# Turning a rounded numerical certificate into a proof: 4 electrons in 4 orbitals of GeF⁺ at 1.50 Å

GeF⁺, with its nuclei 1.50 Å apart along z. We keep 4 electrons in 4 localized RHF/def2-TZVP orbitals, and freeze the other 36. Filled in the mean field: 1 = σ(Ge–F), 2 = py(F). Empty: 3 = px(Ge), 4 = σ*(Ge–F). Only the repulsion integrals that round to at least 20 millihartree in size are kept, and the mean field of the others is included in h.

H = Σ h_pq E_pq + ½ Σ (pq|rs) (E_pq E_rs − δ_qr E_ps), where E_pq = a†_p↑ a_q↑ + a†_p↓ a_q↓. It is defined by these rounded integrals, in units of 10 millihartree, with h_pq = h_qp and (pq|rs) = (qp|rs) = (rs|pq). Any others are zero.
h11 = −419, h22 = −329, h33 = −154, h44 = −169, h14 = 48
(11|11) = 101, (11|22) = 80, (11|33) = 35, (11|44) = 50, (22|22) = 84, (22|33) = 31, (22|44) = 43, (33|33) = 36, (33|44) = 32, (44|44) = 37
(12|12) = 12, (14|14) = 9, (24|24) = 2, (34|34) = 2
(11|14) = −19, (22|14) = −15, (44|14) = −4
(12|24) = −2

Proved bounds are rounded outwards, and the gaps between them come from the printed numbers. Means, estimates and other approximate numbers below are rounded one at a time, so a list of them can miss its exact total in the last digit, and one that shows as zero may just be small.

Let E be the lowest energy of 4 electrons with total spin 0. A numerical solver can find a sum of squares that nearly equals H − L, but its output is inexact, so it proves nothing as it stands. The aim is to repair it while giving up as little of L as possible. We keep very few digits here, so that the cost of each step shows.

## A trial state

H is small enough to diagonalize numerically, so we use the ground state and its energy to choose a short trial state, allowing up to nine configurations and 30 determinants in all. For an upper bound, mix these configurations, where |2200⟩ means a†_1↑ a†_1↓ a†_2↑ a†_2↓ acting on the vacuum, and so on:
φ1 = |2200⟩
φ2 = |0202⟩
The determinant |2200⟩ has the energy −2·419 − 2·329 + 101 + 84 + 4·80 − 2·12 = −1015. By the Slater–Condon rules, the lower triangle of ⟨φi|H + 1015|φj⟩ is
φ1: 0
φ2: 9, 308
Take ψ = 100 φ1 − 3 φ2. Then ⟨ψ|H + 1015|ψ⟩ = −2628 and ⟨ψ|ψ⟩ = 10009, so E ≤ −1015 − 2628/10009 ≤ −1015.26.

## The solver's answer

Let e_pqrs = E_pq E_rs − δ_qr E_ps, n_p = E_pp and T_pq = E_pq + E_qp, with numbers in place of subscripts, as in e1123, let N count the electrons, and let S² be the square of their total spin. P_pp = a_p↓ a_p↑ and P_pq = a_q↓ a_p↑ + a_p↓ a_q↑ remove singlet pairs. R_pq = (√2 a_q↑ a_p↑, a_q↓ a_p↑ + a_q↑ a_p↓, √2 a_q↓ a_p↓) removes a triplet pair. S_pq = ½ a_p† σ a_q, with σ the Pauli matrices, is a spin vector. Products of vectors are summed over their components. We give the solver a small penalty, refined over three runs, that favours using fewer operators. Here we let the solver use only one-electron operators and the adjoints of the P and R. The solver says that H − L ≈ Σ G_XY X†Y + Z, with L = −1015.29, where
Z = (N − 4)(−205.6 + 41.5 n1 + 38.9 n2 − 7 n3 + 34.4 n4 − 16 T14) + 0.6 S²
vanishes on the states in question. G should be positive semidefinite, which would make the first part a sum of squares. It has these blocks, shown by their lower triangles.

Block 1:
P11†: 19
P22†: 11.9, 7.4
P44†: 0.7, 0.4, 0
P14†: −1.1, −0.7, 0, 0.1

Block 2:
R14†: 27.7

Block 3:
n1: 0
E14: −0.1, 63.5
n2: 0, 0.4, 0
n3: 0.4, 15.5, −0.3, 25.5
E41: 0, 1.8, 0, 0.5, 0.1
n4: 0, 1.3, 0, 2.8, 0, 0.3

Block 4:
E12: 0
E21: 0.1, 12.6
E24: −0.4, −2.7, 16.3
E42: 0, 0, 0.2, 0

Block 5:
E13: 0.6

Block 6:
E23: 0.5

Block 7:
E34: 0.3
E43: 1, 3.7

Block 8:
S11: 0.1
S14: 2.4, 107.2
S22: 0, −1.2, 0.2
S33: 0, −0.1, −0.1, 0.1
S41: −0.1, −3.1, 0, 0, 0.1
S44: −0.5, −14.8, −1.6, 1.4, 0.5, 21

Block 9:
S12: 0
S21: 0, 0
S24: 1.1, −0.6, 61.3
S42: 0, 0, −0.8, 0

## What is wrong with it

First, the identity isn't exact. To find the error ε = H − L − Z − Σ G X†Y, put everything in normal order, using
P_pr†P_qs = e_pqrs + e_psrq, halved for each P with two equal indices
R_pr†R_qs = e_pqrs − e_psrq
E_qp†E_rs = e_pqrs + δ_qr E_ps
S_qp†S_rs = ¾ δ_qr E_ps − ¼ e_pqrs − ½ e_psrq
The adjoints of P and R give the same two-electron terms, along with one-electron terms and constants from their commutators. An operator and its adjoint have the same mean in a real state, so we count them together. For example, here are a few coefficients in H, less those in Z and in each block that has them:
e1114: −38 + 32 + 2.2 + 0.2 + 3.45 = −0.15
e1242: −4 + 1.4 + 0.8 + 1.65 = −0.15
e1441: 9 + 0.6 − 0.1 + 27.7 − 63.6 + 26.325 = −0.075
e1444: −8 + 32 − 2.6 − 21.45 = −0.05
e3333: 18 + 7.45 − 25.5 + 0.075 = 0.025
Altogether,
ε = 0.09 − 0.05 E14 + 0.1 E22 − 0.225 E33 + 0.025 E44 + 0.025 e1111 − 0.15 e1114 − 0.1 e1122 − 0.1 e1212 − 0.1 e1224 − 0.15 e1242 − 0.1 e1334 + 0.05 e1414 − 0.05 e1433 − 0.075 e1441 − 0.05 e1444 − 0.05 e2233 − 0.15 e2244 + 0.025 e2442 + 0.025 e3333

Second, an optimal G has eigenvalues at zero, and rounding pushes some of them below it. The blocks' lowest eigenvalues, rounded down and checked exactly, are −0.068, 27.7, −0.078, −0.013, 0.6, 0.5, 0.027, −0.027 and −0.037.

## The crudest repair

The mean of each E is at most 2 in size, and that of each e at most 4. Adding up the sizes of the coefficients gives ε ≥ 0.09 − 2·0.4 − 4·1.2 = −5.51. A block whose lowest eigenvalue is −η is at least −η Σ X†X, and each X†X is at most its largest eigenvalue:
block 1: Σ X†X ≤ 1 + 1 + 1 + 2 = 5
block 3: Σ X†X ≤ 4 + 2 + 4 + 4 + 2 + 4 = 20
block 4: Σ X†X ≤ 2 + 2 + 2 + 2 = 8
block 8: Σ X†X ≤ 0.75 + 1.5 + 0.75 + 0.75 + 1.5 + 0.75 = 6
block 9: Σ X†X ≤ 1.5 + 1.5 + 1.5 + 1.5 = 6
So E ≥ −1015.29 − 5.51 − 5·0.068 − 20·0.078 − 8·0.013 − 6·0.027 − 6·0.037 = −1023.188.

## Using the number of pairs

That allows every term of ε to be as bad as the limits of 2 and 4 permit, all at once, although its mean in ψ is only about −0.06. A better way is to treat ε like a Hamiltonian. For a fixed number of particles it is a constant plus a sum over pairs, with its one-particle part shared among each particle's partners. So it is at least that constant, plus the number of singlet pairs times the lowest singlet eigenvalue of that two-particle matrix, and the same for triplets. Here the electrons form 3 singlet and 3 triplet pairs, and the 4 holes 3 and 3. With the eigenvalues rounded down,
by electrons, ε ≥ 0.09 − 3·0.214 − 3·0.154 = −1.014
by holes, ε ≥ −1.11 − 3·0.071 + 3·0.011 = −1.29

The same method applies to the sum of the terms −η Σ X†X, whose mean in ψ is about −0.97. By electrons, it is at least −0.34 − 3·0.319 − 3·0.07 = −1.507. By holes, it is at least −1.248 − 3·0.202 + 3·0.096 = −1.566. So E ≥ −1015.29 − 1.014 − 1.507 = −1017.811.

## Letting the pair blocks absorb the errors

An error only matters in the directions where G is nearly zero. Elsewhere G can absorb it for nothing. The blocks of P and R are themselves a two-particle matrix for electrons, and those of their adjoints are one for holes. So add ε, and the terms −η Σ X†X of all the other blocks, to one of these before taking its lowest eigenvalues.
With blocks 1 and 2, by holes, the sum is at least −2.358 − 3·0.032 + 3·0.124 = −2.082.
So E ≥ −1015.29 − 2.082 = −1017.372.

## Raising only the cheap diagonal entries

Adding η to every diagonal entry of a block costs η times the mean of Σ X†X. It may be cheaper to raise only the entries that its negative directions need, and among those to prefer an X†X with a small mean in ψ.
In block 3 the means are about 4.00, 0.00, 4.00, 0.00, 2.00 and 0.00. Adding 0.03 for n1, 0.03 for n2 and 0.43 for n4 makes it positive.
In block 4 the means are about 0.00, 0.00, 0.00 and 2.00. Adding 0.03 for E12 and 0.01 for E42 makes it positive.
In block 8 the means are about 0.00, 0.00, 0.00, 0.00, 1.50 and 0.00. Adding 0.06 for S11, 0.09 for S22, 0.02 for S33 and 0.01 for S41 makes it positive.
In block 9 the means are about 0.00, 0.00, 0.00 and 1.50. Adding 0.08 for S12, 0.05 for S21 and 0.02 for S42 makes it positive.
With these in place of the terms in η, the sum by holes is at least −3.07 + 3·0.082 + 3·0.091 = −2.551. So E ≥ −1015.29 − 2.551 = −1017.841.

## Writing out the squares instead

Another way to make a block positive is to write it as explicit squares. Complete the square on its largest diagonal entry, round the coefficients, and repeat until only rounding errors are left. Squares are positive however they are rounded, and what is left of the block joins ε.
block 3: 63.5|E14 + 0.01 n2 + 0.24 n3 + 0.03 E41 + 0.02 n4|² + 21.8|n3 + 0.02 n1 − 0.02 n2 + 0.11 n4|²
block 4: 16.3|E24 − 0.02 E12 − 0.17 E21 + 0.01 E42|² + 12.1|E21|²
block 8: 107|S14 + 0.02 S11 − 0.01 S22 − 0.03 S41 − 0.14 S44|² + 18.9|S44 − 0.01 S11 − 0.09 S22 + 0.07 S33|²
block 9: 61.3|S24 + 0.02 S12 − 0.01 S21 − 0.01 S42|²
With no terms in η, the sum by holes is then at least −0.66572 − 3·0.427 − 3·0.267 = −2.74772. So E ≥ −1015.29 − 2.74772 = −1018.03772.

## What each repair costs

| repair | loss from L, in millihartree |
| --- | --- |
| adding up the sizes | 79.0 |
| counting pairs | 25.2 |
| absorbing the errors | 20.8 |
| raising only the cheap entries | 25.5 |
| writing out the squares | 27.5 |

## Result

So, rounding outwards, −1017.38 ≤ E ≤ −1015.26 is proved for this Hamiltonian. The window is 2.12 wide (about 21 millihartree). Diagonalizing in floating point gives E ≈ −1015.28, which isn't part of the proof.

# The same method for 4 electrons in 4 orbitals of GeF⁺ at 2.95 Å

GeF⁺, with its nuclei 2.95 Å apart along z. We keep 4 electrons in 4 localized RHF/def2-TZVP orbitals, and freeze the other 36. Filled in the mean field: 1 = σ(Ge–F), 2 = py(F). Empty: 3 = px(Ge), 4 = σ*(Ge–F). Only the repulsion integrals that round to at least 20 millihartree in size are kept, and the mean field of the others is included in h.

H = Σ h_pq E_pq + ½ Σ (pq|rs) (E_pq E_rs − δ_qr E_ps), where E_pq = a†_p↑ a_q↑ + a†_p↓ a_q↓. It is defined by these rounded integrals, in units of 10 millihartree, with h_pq = h_qp and (pq|rs) = (qp|rs) = (rs|pq). Any others are zero.
h11 = −249, h22 = −281, h33 = −108, h44 = −154, h14 = 66
(11|11) = 61, (11|22) = 64, (11|33) = 21, (11|44) = 36, (22|22) = 87, (22|33) = 17, (22|44) = 34, (33|33) = 36, (33|44) = 29, (44|44) = 34
(12|12) = 3, (14|14) = 14, (34|34) = 2
(11|14) = −19, (22|14) = −24, (33|14) = 6, (44|14) = −2
(12|24) = −2

Let E be the lowest energy of 4 electrons with total spin 0.

## A trial state

H is small enough to diagonalize numerically, so we use the ground state and its energy to choose a short trial state, allowing up to nine configurations and 30 determinants in all. For an upper bound, mix these configurations, where |↑20↓⟩ means a†_1↑ a†_2↑ a†_2↓ a†_4↓ acting on the vacuum, and so on:
φ1 = |2200⟩
φ2 = |0202⟩
φ3 = |↑20↓⟩ − |↓20↑⟩
The determinant |2200⟩ has the energy −2·249 − 2·281 + 61 + 87 + 4·64 − 2·3 = −662. By the Slater–Condon rules, the lower triangle of ⟨φi|H + 662|φj⟩ is
φ1: 0
φ2: 14, 49
φ3: 2, 36, 54
Take ψ = 50 φ1 − 19 φ2 + 9 φ3. Then ⟨ψ|H + 662|ψ⟩ = −15049 and ⟨ψ|ψ⟩ = 3023, so E ≤ −662 − 15049/3023 ≤ −666.97.

## The solver's answer

Here we let the solver use only one-electron operators and the adjoints of the P and R. The solver says that H − L ≈ Σ G_XY X†Y + Z, with L = −667.39, where
Z = (N − 4)(−110.2 + 15.9 n1 + 19.2 n2 + 8.5 n3 + 14.3 n4 − 4.9 T14) − 160.7 S²
vanishes on the states in question. G should be positive semidefinite, which would make the first part a sum of squares. It has these blocks, shown by their lower triangles.

Block 1:
P11†: 30.7
P22†: 3.1, 42.5
P33†: 0.1, −0.1, 0
P44†: 6.8, 0.1, 0, 1.5
P14†: −13.7, −1.9, −0.1, −3, 6.1

Block 2:
P12†: 16.1
P24†: −7, 3.1

Block 3:
R12†: 13.9
R24†: 6.5, 3

Block 4:
n1: 0.3
E14: 1.4, 7.2
n2: −0.6, −2.8, 1.1
n3: 1.1, 6.2, −2.3, 5.4
E41: 0.5, 2.9, −1.1, 2.5, 1.1
n4: 0.8, 4.3, −1.7, 3.6, 1.7, 2.5

Block 5:
E13: 1
E34: −0.1, 0
E43: −0.5, 0, 0.3

Block 6:
S11: 162.1
S14: 3.6, 4.3
S22: 159.7, 1.6, 158.1
S33: 158.2, 1.7, 156.6, 155.2
S41: −0.5, −0.9, −0.1, −0.1, 0.2
S44: 160, −0.4, 159.3, 157.8, 0.4, 161.4

Block 7:
S12: 0
S21: 0, 1.1
S24: 0.1, 2.6, 5.8
S42: 0, 0, 0.1, 0

Block 8:
S13: 13.6
S31: 0.1, 0.1
S34: 0.2, 0.3, 1
S43: −5.7, −0.3, −1.3, 3.7

Block 9:
S23: 16.1
S32: −0.1, 0

## What is wrong with it

First, the identity isn't exact.
For example, here are a few coefficients in H, less those in Z and in each block that has them:
e1122: 64 − 115.45 − 16.1 − 13.9 + 1.2 + 79.85 + 0.55 = 0.15
e1221: 3 − 160.7 − 16.1 + 13.9 + 159.7 + 0.275 = 0.075
e1422: −48 + 9.8 + 14 + 13 + 7.8 + 0.75 + 2.6 = −0.05
e1433: 12 + 9.8 − 17.4 + 0.8 − 5.4 = −0.2
e4444: 17 − 134.825 − 0.75 − 2.5 + 121.05 = −0.025
Altogether,
ε = −0.11 − 0.35 E14 + 0.05 E22 + 0.075 E33 + 0.25 E44 + 0.05 e1114 + 0.15 e1122 − 0.1 e1212 + 0.075 e1221 − 0.2 e1224 − 0.05 e1242 + 0.05 e1313 − 0.075 e1331 − 0.1 e1334 + 0.25 e1343 + 0.05 e1414 − 0.05 e1422 − 0.2 e1433 + 0.025 e1441 − 0.2 e1444 − 0.1 e2233 − 0.05 e2323 − 0.075 e2332 + 0.05 e2424 − 0.05 e2442 − 0.025 e3333 − 0.1 e3344 + 0.05 e3434 − 0.025 e3443 − 0.025 e4444

Second, an optimal G has eigenvalues at zero, and rounding pushes some of them below it. The blocks' lowest eigenvalues, rounded down and checked exactly, are −0.062, 0.047, −0.033, −0.105, −0.035, −0.111, −0.092, −0.09 and −0.001.

## The crudest repair

Adding up the sizes of the coefficients gives ε ≥ −0.11 − 2·0.725 − 4·2.175 = −10.26. A block whose lowest eigenvalue is −η is at least −η Σ X†X, and each X†X is at most its largest eigenvalue:
block 1: Σ X†X ≤ 1 + 1 + 1 + 1 + 2 = 6
block 3: Σ X†X ≤ 6 + 6 = 12
block 4: Σ X†X ≤ 4 + 2 + 4 + 4 + 2 + 4 = 20
block 5: Σ X†X ≤ 2 + 2 + 2 = 6
block 6: Σ X†X ≤ 0.75 + 1.5 + 0.75 + 0.75 + 1.5 + 0.75 = 6
block 7: Σ X†X ≤ 1.5 + 1.5 + 1.5 + 1.5 = 6
block 8: Σ X†X ≤ 1.5 + 1.5 + 1.5 + 1.5 = 6
block 9: Σ X†X ≤ 1.5 + 1.5 = 3
So E ≥ −667.39 − 10.26 − 6·0.062 − 12·0.033 − 20·0.105 − 6·0.035 − 6·0.111 − 6·0.092 − 6·0.09 − 3·0.001 = −682.489.

## Using the number of pairs

That allows every term of ε to be as bad as the limits of 2 and 4 permit, all at once, although its mean in ψ is only about 0.42. A better way is to treat ε like a Hamiltonian. Here the electrons form 3 singlet and 3 triplet pairs, and the 4 holes 3 and 3. With the eigenvalues rounded down,
by electrons, ε ≥ −0.11 − 3·0.243 − 3·0.047 = −0.98
by holes, ε ≥ 0.59 − 3·0.377 − 3·0.252 = −1.297

The same method applies to the sum of the terms −η Σ X†X, whose mean in ψ is about −1.63. By electrons, it is at least −0.768 − 3·0.373 − 3·0.151 = −2.34. By holes, it is at least −1.68 − 3·0.253 − 3·0.032 = −2.535. So E ≥ −667.39 − 0.98 − 2.34 = −670.71.

## Letting the pair blocks absorb the errors

The blocks of P and R are themselves a two-particle matrix for electrons, and those of their adjoints are one for holes. So add ε, and the terms −η Σ X†X of all the other blocks, to one of these before taking its lowest eigenvalues.
With blocks 1, 2 and 3, by holes, the sum is at least −1.09 − 3·0.264 + 3·0.018 = −1.828.
So E ≥ −667.39 − 1.828 = −669.218.

## Raising only the cheap diagonal entries

In block 4 the means are about 3.36, 0.35, 4.00, 0.00, 1.76 and 0.53. Adding 0.1 for n1, 0.08 for E14, 0.04 for n2, 0.12 for E41 and 0.25 for n4 makes it positive.
In block 5 the means are about 0.00, 0.29 and 0.00. Adding 0.04 for E34 and 0.04 for E43 makes it positive.
In block 6 the means are about 0.04, 0.18, 0.00, 0.00, 1.24 and 0.04. Adding 0.12 for S11, 0.04 for S22, 0.02 for S41 and 0.3 for S44 makes it positive.
In block 7 the means are about 0.22, 0.00, 0.00 and 1.28. Adding 0.04 for S12, 0.28 for S21 and 0.02 for S42 makes it positive.
In block 8 the means are about 0.00, 1.28, 0.22 and 0.00. Adding 0.19 for S34 and 0.06 for S43 makes it positive.
In block 9 the means are about 0.00 and 1.50. Adding 0.01 for S32 makes it positive.
With these in place of the terms in η, the sum by holes is at least −0.97 − 3·0.271 − 3·0.126 = −2.161. So E ≥ −667.39 − 2.161 = −669.551.

## Writing out the squares instead

block 4: 7.2|E14 + 0.19 n1 − 0.39 n2 + 0.86 n3 + 0.4 E41 + 0.6 n4|²
block 5: |E13 − 0.1 E34 − 0.5 E43|²
block 6: 162|S11 + 0.02 S14 + 0.99 S22 + 0.98 S33 + 0.99 S44|² + 4.24|S14 − 0.38 S22 − 0.35 S33 − 0.21 S41 − 0.85 S44|²
block 7: 5.8|S24 + 0.02 S12 + 0.45 S21 + 0.02 S42|²
block 8: 13.6|S13 + 0.01 S31 + 0.01 S34 − 0.42 S43|² + 1.3|S43 − 0.19 S31 − 0.96 S34|²
block 9: 16.1|S23 − 0.01 S32|²
With no terms in η, the sum by holes is then at least −0.73288 + 3·0.445 − 3·0.993 = −2.37688. So E ≥ −667.39 − 2.37688 = −669.76688.

## What each repair costs

| repair | loss from L, in millihartree |
| --- | --- |
| adding up the sizes | 151 |
| counting pairs | 33.2 |
| absorbing the errors | 18.3 |
| raising only the cheap entries | 21.6 |
| writing out the squares | 23.8 |

## Result

So, rounding outwards, −669.22 ≤ E ≤ −666.97 is proved for this Hamiltonian. The window is 2.25 wide (about 23 millihartree). Diagonalizing in floating point gives E ≈ −666.99, which isn't part of the proof.

# The same method for 4 electrons in 4 orbitals of GeF⁺ at 4.40 Å

GeF⁺, with its nuclei 4.40 Å apart along z. We keep 4 electrons in 4 localized RHF/def2-TZVP orbitals, and freeze the other 36. Filled in the mean field: 1 = σ(Ge–F), 2 = py(F). Empty: 3 = px(Ge), 4 = σ*(Ge–F). Only the repulsion integrals that round to at least 20 millihartree in size are kept, and the mean field of the others is included in h.

H = Σ h_pq E_pq + ½ Σ (pq|rs) (E_pq E_rs − δ_qr E_ps), where E_pq = a†_p↑ a_q↑ + a†_p↓ a_q↓. It is defined by these rounded integrals, in units of 10 millihartree, with h_pq = h_qp and (pq|rs) = (qp|rs) = (rs|pq). Any others are zero.
h11 = −209, h22 = −268, h33 = −92, h44 = −151, h14 = 79
(11|11) = 48, (11|22) = 57, (11|33) = 18, (11|44) = 34, (22|22) = 89, (22|33) = 12, (22|44) = 35, (33|33) = 36, (33|44) = 26, (44|44) = 32
(12|12) = 3, (14|14) = 21
(11|14) = −19, (22|14) = −31, (33|14) = 9, (44|14) = −4
(12|24) = −2

Let E be the lowest energy of 4 electrons with total spin 0.

## A trial state

H is small enough to diagonalize numerically, so we use the ground state and its energy to choose a short trial state, allowing up to nine configurations and 30 determinants in all. For an upper bound, mix these configurations, where |2↑0↓⟩ means a†_1↑ a†_1↓ a†_2↑ a†_4↓ acting on the vacuum, and so on:
φ1 = |2↑0↓⟩ − |2↓0↑⟩
φ2 = |↑↓02⟩ − |↓↑02⟩
The determinant |2↑0↓⟩ has the energy −2·209 − 268 − 151 + 48 + 2·57 + 2·34 + 35 − 3 − 21 = −596. By the Slater–Condon rules, the lower triangle of ⟨φi|H + 596|φj⟩ is
φ1: 0
φ2: −58, 52
Take ψ = 20 φ1 + 13 φ2. Then ⟨ψ|H + 596|ψ⟩ = −21372 and ⟨ψ|ψ⟩ = 1138, so E ≤ −596 − 21372/1138 ≤ −614.78.

## The solver's answer

Here we let the solver use only one-electron operators and the adjoints of the P and R. The solver says that H − L ≈ Σ G_XY X†Y + Z, with L = −615.21, where
Z = (N − 4)(−112.2 + 14.5 n1 + 26.3 n2 − 0.5 n3 + 9.1 n4 − 10.3 T14)
vanishes on the states in question. G should be positive semidefinite, which would make the first part a sum of squares. It has these blocks, shown by their lower triangles.

Block 1:
P11†: 18.2
P22†: 2.6, 30.4
P44†: 8, 0.6, 3.5
P14†: −11.8, −2.1, −5.2, 7.6

Block 2:
P12†: 11
P24†: −6.9, 4.4

Block 3:
R12†: 7.7
R24†: 5.3, 3.7

Block 4:
n1: 0.4
E14: 1.7, 8.1
n2: −0.9, −4.1, 3
n3: 2, 10.5, −6.9, 18.5
E41: 1.4, 6.5, −3.5, 8.9, 5.3
n4: 1.4, 6.3, −3.6, 8.7, 5.2, 5.1

Block 5:
S12: 0.1
S21: −0.3, 1.1
S24: −0.4, 1.7, 2.6
S42: −0.1, 0.3, 0.4, 0.1

## What is wrong with it

First, the identity isn't exact.
For example, here are a few coefficients in H, less those in Z and in each block that has them:
e1122: 57 − 40.8 − 11 − 7.7 + 1.8 + 0.6 = −0.1
e1422: −62 + 20.6 + 13.8 + 10.6 + 15.2 + 1.6 = −0.2
e1433: 18 + 20.6 − 38.8 = −0.2
e2244: 35 − 35.4 − 4.4 − 3.7 + 7.2 + 1.35 = 0.05
e4444: 16 − 9.1 − 1.75 − 5.1 = 0.05
Altogether,
ε = −0.09 + 0.075 E11 + 0.25 E14 − 0.05 E22 + 0.2 E33 − 0.05 E44 − 0.1 e1122 − 0.05 e1212 + 0.05 e1242 − 0.2 e1422 − 0.2 e1433 + 0.05 e2244 − 0.025 e2442 + 0.05 e4444

Second, an optimal G has eigenvalues at zero, and rounding pushes some of them below it. The blocks' lowest eigenvalues, rounded down and checked exactly, are −0.062, 0.051, 0.035, −0.041 and −0.031.

## The crudest repair

Adding up the sizes of the coefficients gives ε ≥ −0.09 − 2·0.625 − 4·0.725 = −4.24. A block whose lowest eigenvalue is −η is at least −η Σ X†X, and each X†X is at most its largest eigenvalue:
block 1: Σ X†X ≤ 1 + 1 + 1 + 2 = 5
block 4: Σ X†X ≤ 4 + 2 + 4 + 4 + 2 + 4 = 20
block 5: Σ X†X ≤ 1.5 + 1.5 + 1.5 + 1.5 = 6
So E ≥ −615.21 − 4.24 − 5·0.062 − 20·0.041 − 6·0.031 = −620.766.

## Using the number of pairs

That allows every term of ε to be as bad as the limits of 2 and 4 permit, all at once, although its mean in ψ is only about −0.19. A better way is to treat ε like a Hamiltonian. Here the electrons form 3 singlet and 3 triplet pairs, and the 4 holes 3 and 3. With the eigenvalues rounded down,
by electrons, ε ≥ −0.09 − 3·0.122 − 3·0.114 = −0.798
by holes, ε ≥ 0.21 − 3·0.19 − 3·0.126 = −0.738

The same method applies to the sum of the terms −η Σ X†X, whose mean in ψ is about −0.31. By electrons, it is at least −0.31 − 3·0.194 − 3·0.023 = −0.961. By holes, it is at least −0.656 − 3·0.167 + 3·0.06 = −0.977. So E ≥ −615.21 − 0.738 − 0.961 = −616.909.

## Letting the pair blocks absorb the errors

The blocks of P and R are themselves a two-particle matrix for electrons, and those of their adjoints are one for holes. So add ε, and the terms −η Σ X†X of all the other blocks, to one of these before taking its lowest eigenvalues.
With blocks 1, 2 and 3, by holes, the sum is at least −0.446 − 3·0.134 − 3·0.066 = −1.046.
So E ≥ −615.21 − 1.046 = −616.256.

## Raising only the cheap diagonal entries

In block 4 the means are about 3.11, 0.30, 1.00, 0.00, 0.70 and 1.89. Adding 0.02 for n1, 0.04 for E41 and 0.06 for n4 makes it positive.
In block 5 the means are about 0.00, 0.53, 0.22 and 0.00. Adding 0.01 for S12, 0.05 for S21 and 0.01 for S42 makes it positive.
With these in place of the terms in η, the sum by holes is at least −0.11 − 3·0.134 − 3·0.082 = −0.758. So E ≥ −615.21 − 0.758 = −615.968.

## Writing out the squares instead

block 4: 18.5|n3 + 0.11 n1 + 0.57 E14 − 0.37 n2 + 0.48 E41 + 0.47 n4|² + 2.09|E14 + 0.26 n1 − 0.09 n2 + 0.69 E41 + 0.64 n4|² + 0.45|n2 − 0.22 n1 − 0.19 E41 − 0.58 n4|²
block 5: 2.6|S24 − 0.15 S12 + 0.65 S21 + 0.15 S42|²
With no terms in η, the sum by holes is then at least −0.090396 − 3·0.089 − 3·0.089 = −0.624396. So E ≥ −615.21 − 0.624396 = −615.834396.

## What each repair costs

| repair | loss from L, in millihartree |
| --- | --- |
| adding up the sizes | 55.6 |
| counting pairs | 17.0 |
| absorbing the errors | 10.5 |
| raising only the cheap entries | 7.58 |
| writing out the squares | 6.24 |

## Result

So, rounding outwards, −615.84 ≤ E ≤ −614.78 is proved for this Hamiltonian. The window is 1.06 wide (about 11 millihartree). Diagonalizing in floating point gives E ≈ −614.78, which isn't part of the proof.